Two-electron density-matrix bounds for protonated hydrogen cyanide (HCNH⁺), (10e, 10o)

The model geometry is linear, with these bond lengths in Å: C–N 1.14; C–H1 1.10; N–H2 1.02. H is the Coulomb Hamiltonian of 10 electrons in the 10 natural orbitals of a ¹A₁ CASSCF/STO-3G solution, with 2 inner orbitals (2 a₁) kept full. This finite model is defined by its integrals in double precision, and its lower bounds say nothing about the continuum.

Orbitals (C2v labels; main atomic weights):
1 (a₁): σ(C–N); N 2s 54%, C 2p 21%
2 (a₁): σ(C–N, N–H2); N 2p 62%, H2 1s 24%
3 (a₁): σ(C–H1); H1 1s 37%, C 2p 32%, C 2s 30%
4 (b₁), 5 (b₂): π(C–N); N 2p 61%, C 2p 39%
6 (b₁), 7 (b₂): π*(C–N); C 2p 61%, N 2p 39%
8 (a₁): σ*(C–N, C–H1); C 2s 43%, H1 1s 31%
9 (a₁): σ*(N–H2); H2 1s 47%, N 2s 19%, H1 1s 15%
10 (a₁): σ*(C–N, C–H, N–H); C 2p 35%, N 2p 25%, H1 1s 17%

The determinant Φ with occupations |2222200000⟩ lies at −91.9960 hartree. E is H's lowest singlet eigenvalue, in millihartree (mEh) from there, and −E will be called the correlation energy. How closely does each positivity condition bound E, and what does it forbid?

Energy bounds are rounded outwards (lower ones down, upper ones up). The gaps and percentages that follow come from the printed numbers, and are rounded down where marked ≥.

⟨H⟩ is linear in the one- and two-electron density matrices (the moments), so its minimum under conditions that every state obeys is a lower bound, here certified in interval arithmetic. The minimizing moments are called the optimum. With annihilators a, occupations n = a†a and their total N, ⟨B†B⟩ ≥ 0 for any linear combination B of monomials aa (D), a†a† (Q) or a†a (G). For aaa (T1) or a†aa (T2), the three-electron terms cancel in ⟨B†B + BB†⟩ ≥ 0. The moments are spin-invariant, and obey the sum rules ⟨X(N − 10)⟩ = ⟨XS_z⟩ = 0 for X = 1 or a†a. So the 10 electrons form 15 singlet and 30 triplet pairs, as do the 10 holes. The 890 distinct moments fill blocks of these sizes.
operators | A₁ | A₂ | B₁ | B₂
D, Q, spin 0 | 27 | 4 | 12 | 12
D, Q, spin 1 | 17 | 4 | 12 | 12
G, spin 0 | 44 | 8 | 24 | 24
G, spin 1 | 44 | 8 | 24 | 24
T1, spin 1/2 | 118 | 48 | 82 | 82
T1, spin 3/2 | 32 | 24 | 32 | 32
T2, spin 1/2 | 360 | 144 | 248 | 248
T2, spin 3/2 | 150 | 72 | 114 | 114

H couples Φ by V = 251 mEh to a function with occupations |2221111000⟩ that lies Δ = 1203 above it, so those two alone reach about Δ/2 − √(V² + Δ²/4) = −50. Full CI (5,180 ¹A₁ functions) gives a state Ψ with the leading weights |2222200000⟩ 0.902, |2221111000⟩ 0.021, |2220220000⟩ 0.018, |2222002000⟩ 0.018, |1221210100⟩ 0.0028, |1222101100⟩ 0.0028 and occupations 1.986, 1.980, 1.976, 1.926, 1.926, 0.075, 0.075, 0.026, 0.018, 0.011. Ψ proves E ≤ −168.457 and is numerically exact, so a lower bound's gap to that is its own slack. Among cheaper upper bounds, CISD (123 functions) gives −153.4, CISDT (583 functions) gives −156.3 and CISDTQ (1,791 functions) gives −167.66.

In the ladder, Pauli caps each spin orbital at one electron. An eigenvalue is the least value of a condition's mean square over B with coefficients of norm 1, and the last column has those below −10⁻⁵ of the next two conditions, at each optimum.
conditions | E ≥ | gap | gap over −E | seconds | eigenvalues
D | −7672 | 7503.543 | 4454% | 0.3 | Q −3.9, G −19
D+Pauli | −5661 | 5492.543 | 3261% | 0.3 | Q −1.0, G −5.2
DQ | −2559 | 2390.543 | 1419% | 0.4 | G −4.0, T1 −0.50
DG | −212.5 | 44.043 | 26% | 0.5 | Q −0.070, T1 −0.069
DQG | −198.5 | 30.043 | 18% | 0.6 | T1 −0.0096, T2 −0.013
DQG+T1 | −179.81 | 11.353 | 6.7% | 1.3 | T2 −0.0034
DQG+T2 | −169.923 | 1.466 | 0.87% | 8.7 | T1 −0.00002
DQG+T1+T2 | −169.921 | 1.464 | 0.87% | 9.8 | –

D alone lets orbital 3 [σ(C–H1)] hold 4.42 electrons, and Pauli closes 27% of the D gap.

The D+Pauli optimum violates Q, for example on orbital 3 [σ(C–H1)]. For B = a†₃↑a†₃↓, B†B = (1−n₃↑)(1−n₃↓) = 1 − n₃↑ − n₃↓ + n₃↑n₃↓ has the mean 0.009 in Ψ, but −0.897 in that optimum. In all, Q closes 56% of the D+Pauli gap. Imposing this inequality alone gives E ≥ −5346, or 10% of the gain from Q.

The DQ optimum violates G, for example on orbitals 4 [π(C–N)] and 6 [π*(C–N)]. For B = a†₄↑a₆↑, B†B = (1−n₄↑)n₆↑ = n₆↑ − n₄↑n₆↑ has the mean 0.033 in Ψ, but −1.500 in that optimum. In all, G closes 99% of the DQ gap. Imposing this inequality alone gives E ≥ −2510, or 2.1% of the gain from G. All of G on these 2 orbitals gives E ≥ −2465, or 4.0% of that gain.

The DG optimum violates Q, for example on orbitals 4, 5 [π(C–N)] and 6 [π*(C–N)]. Take B₁ = a†₆↑a†₆↓, B₂ = a†₅↑a†₅↓ and B₃ = a†₄↑a†₄↓.
rounded mean of | Ψ | DG
B₁†B₁ = (1−n₆↑)(1−n₆↓) = 1 − n₆↑ − n₆↓ + n₆↑n₆↓ | 0.946 | 0.944
B₂†B₂ = (1−n₅↑)(1−n₅↓) = 1 − n₅↑ − n₅↓ + n₅↑n₅↓ | 0.021 | 0.019
B₃†B₃ = (1−n₄↑)(1−n₄↓) = 1 − n₄↑ − n₄↓ + n₄↑n₄↓ | 0.021 | 0.019
B₁†B₂ = a₆↓a₆↑a†₅↑a†₅↓ = a†₅↑a†₅↓a₆↓a₆↑ | −0.014 | −0.020
B₁†B₃ = a₆↓a₆↑a†₄↑a†₄↓ = a†₄↑a†₄↓a₆↓a₆↑ | −0.136 | −0.151
B₂†B₃ = a₅↓a₅↑a†₄↑a†₄↓ = a†₄↑a†₄↓a₅↓a₅↑ | 0.004 | −0.021
For B = B₁ + 3B₂ + 4B₃, the last column gives ⟨B†B⟩ = 0.944 + 9×0.019 + 16×0.019 − 6×0.020 − 8×0.151 − 24×0.021 = −0.413, against 0.395 in Ψ. In all, Q closes 32% of the DG gap. Imposing this 3×3 block alone gives E ≥ −211.8, or 5.0% of the gain from Q. All of Q on these 3 orbitals gives E ≥ −211.8, or 5.0% of that gain.

The DQG optimum violates T1, for example on orbitals 4 [π(C–N)] and 6 [π*(C–N)]. For B = a₆↑a₄↓a₄↑ (braces are anticommutators), {B†, B} = n₄↑n₄↓n₆↑ + (1−n₄↑)(1−n₄↓)(1−n₆↑) = 1 − n₄↑ − n₄↓ − n₆↑ + n₄↑n₄↓ + n₄↑n₆↑ + n₄↓n₆↑ has the mean 0.0021 in Ψ, but −0.0011 in that optimum. In all, T1 closes 62% of the DQG gap. Imposing this inequality alone gains next to nothing. All of T1 on these 2 orbitals gains next to nothing.

The DQG optimum violates T2, for example on orbitals 5 [π(C–N)] and 6, 7 [π*(C–N)]. Take B₁ = a†₆↓a₇↑a₅↓ and B₂ = a†₆↑a₇↑a₅↑.
rounded mean of | Ψ | DQG
{B₁†, B₁} = n₅↓(1−n₆↓)n₇↑ + (1−n₅↓)n₆↓(1−n₇↑) = n₆↓ − n₅↓n₆↓ + n₅↓n₇↑ − n₆↓n₇↑ | 0.0095 | 0.0048
{B₂†, B₂} = n₅↑(1−n₆↑)n₇↑ + (1−n₅↑)n₆↑(1−n₇↑) | 0.0061 | 0.0035
{B₁†, B₂} = −[n₇↑ + (1−n₇↑)]a†₅↓a†₆↑a₆↓a₅↑ = −a†₅↓a†₆↑a₆↓a₅↑ | −0.0034 | −0.0065
In the last column the cross term's size exceeds the Cauchy–Schwarz limit √(0.0048×0.0035) = 0.0041. For B = B₁ + B₂, ⟨B†B + BB†⟩ = 0.0048 + 0.0035 − 2×0.0065 = −0.0047, against 0.0088 in Ψ. In all, T2 closes 95% of the DQG gap. Imposing this 2×2 block alone gains next to nothing. All of T2 on these 3 orbitals gains next to nothing.

T2 closes 87% of the DQG+T1 gap. Its eigenvalue −0.0034 at that optimum belongs to B = 0.27 a†₆↑a₈↑a₄↑ + 0.27 a†₇↑a₈↑a₅↑ − 0.19 a†₁↓a₂↓a₂↑ + 0.19 a†₆↑a₉↑a₄↑ + 0.19 a†₇↑a₉↑a₅↑ + …

The optima's moments, here and above, are uncertified. In this selection, n with no arrow counts both spins, and S is an orbital's spin.
rounded mean of | Ψ | DQG+T1+T2 | DQG+T1 | DQG | DQ
n₁ | 1.986 | 1.985 | 1.984 | 1.980 | 1.000
n₂ | 1.980 | 1.980 | 1.978 | 1.975 | 1.000
n₃ | 1.976 | 1.976 | 1.971 | 1.968 | 1.000
n₄, n₅ | 1.926 | 1.924 | 1.918 | 1.912 | 1.000
n₆, n₇ | 0.075 | 0.078 | 0.084 | 0.089 | 1.000
n₈ | 0.026 | 0.027 | 0.031 | 0.035 | 1.000
n₉ | 0.018 | 0.018 | 0.021 | 0.027 | 1.000
n₁₀ | 0.011 | 0.011 | 0.012 | 0.015 | 1.000
a†₆↑a†₆↓a₄↓a₄↑ | −0.136 | −0.137 | −0.138 | −0.138 | −1.125
a†₈↑a†₈↓a₃↓a₃↑ | −0.055 | −0.055 | −0.055 | −0.065 | −0.065
a†₉↑a†₉↓a₂↓a₂↑ | −0.050 | −0.050 | −0.054 | −0.068 | −0.573
S₄·S₆ | −0.014 | −0.014 | −0.016 | −0.015 | 1.423
S₄·S₅ | −0.009 | −0.010 | −0.012 | −0.016 | 0.000

So −169.921 ≤ E ≤ −168.457. CISD provably holds at least 153.4/198.5 ≥ 77.2% of the correlation energy by DQG, and 153.4/169.921 ≥ 90.2% by DQG+T1+T2.